The one-dimensional exponential model of O⁵⁺

Three electrons on a continuous line repel by w(r) = exp(−r/3), in atomic units. A nucleus of charge 8 attracts each with v(x) = −8 exp(−|x|/3). E is the lowest doublet, and E′ the lowest quartet.

Bounds, including those on v, orbital energies and Onsager's cost, are rounded outwards (lower ones down, upper ones up). Gaps and the percentage recovered come from the printed numbers.

Cutting the line at ±7 with Neumann conditions can only lower E, and v ≥ −0.776 outside. With one, two or three electrons out there, their repulsion dropped and the rest bounded as below, the energy is at least −12.281 − 0.776 = −13.057, −6.553 − 2 × 0.776 = −8.105 or −3 × 0.776 = −2.328. So a lower bound for |x| < 7 holds on the whole line, up to −13.057.

At the nucleus, v(0) = −8. Inside the cuts, orbitals 1 to 4 have energies of at least −6.553, −4.851, −3.854, −3.029. Dropping w gives E ≥ −2 × 6.553 − 4.851 = −17.957.

Onsager: w is positive definite, so the three electrons with countercharge 2.4 at 0 have energy ≥ 0, self-terms included. In place of their repulsion, v becomes −5.6 exp(−|x|/3), at a cost of ½(3 + 2.4²)w(0) ≤ 4.380. The new levels inside the cuts give E ≥ −2 × 4.470 − 3.158 − 4.380 = −16.478, recovering 68% of w's effect (about 2.17).

A preliminary trial state gives E ≤ −15.78. Bazley's inequality w ≥ P[P(w + c)⁻¹P]⁻¹P − c holds for any projection P and shift c > 0. If P keeps the orbital products with energy under the cutoff −15.78 + 3c, all others stay at or above −15.78, and a finite matrix gives the bound. Projected singly, the pairs in the orbitals (1,1,2), even or odd under exchange, would trade means for harmonic means:
pair | number | ⟨w⟩ | 1/⟨1/(w + 0.05)⟩ − 0.05
(1,1) even | 1 | 0.828 | 0.810
(1,2) odd | 1.5 | 0.718 − 0.064 ≈ 0.654 | 0.631
(1,2) even | 0.5 | 0.718 + 0.064 ≈ 0.782 | 0.754
First order is about −17.957 + 0.828 + 1.5 × 0.654 + 0.5 × 0.782 ≈ −15.757. The cutoff −15.63 keeps four doublets and gives −15.816. The best trial state's main configurations in the first eight orbitals have these uncertified weights.
orbitals | energy | in that matrix's lowest state | in the best trial state
(1,1,2) | −2 × 6.553 − 4.851 = −17.957 | 0.9917 | 0.9859
(1,1,4) | −2 × 6.553 − 3.029 = −16.135 | 0.0083 | 0.0088
(1,2,3) | −6.553 − 4.851 − 3.854 = −15.258 | left out | 0.0048
all others | – | under 0.0005 | 0.0005

Rayleigh–Ritz with walls at ±7 gives upper bounds, and gaps are relative to w's effect, 2.17.
c | cutoff | Neumann states | lower | upper | gap | time
0.05 | −15.63 | 4 | −15.816 | −15.768 | 2.2% | 30 ms
0.5 | −14.28 | 11 | −15.7880 | −15.7807 | 0.34% | 30 ms
1 | −12.78 | 28 | −15.7847 | −15.7815 | 0.15% | 30 ms
2 | −9.78 | 112 | −15.78276 | −15.78199 | 0.035% | 40 ms
3 | −6.78 | 324 | −15.78240 | −15.78208 | 0.015% | 90 ms
5 | −0.78 | 1253 | −15.782224 | −15.782124 | 0.0046% | 0.84 s
So −15.782224 ≤ E ≤ −15.782124. The trial state has ⟨Σw⟩ ≈ 2.14 and largest natural occupations 1.998, 1.000, 0.002, under 0.001.

The same method encloses the other state.
state | bound without w (inside the cuts) | main orbitals and weight | lower | upper | minus E
lowest quartet | −15.258 | (1,2,3), 98% | −13.528916 | −13.528904 | [2.253208, 2.253320]

Heavier nuclei give:
nuclear charge | E | E′ − E
9 | [−18.23105, −18.23070] | [2.51547, 2.51586]
10 | [−20.70228, −20.70191] | [2.76816, 2.76857]
12 | [−25.69960, −25.69946] | [3.24959, 3.24978]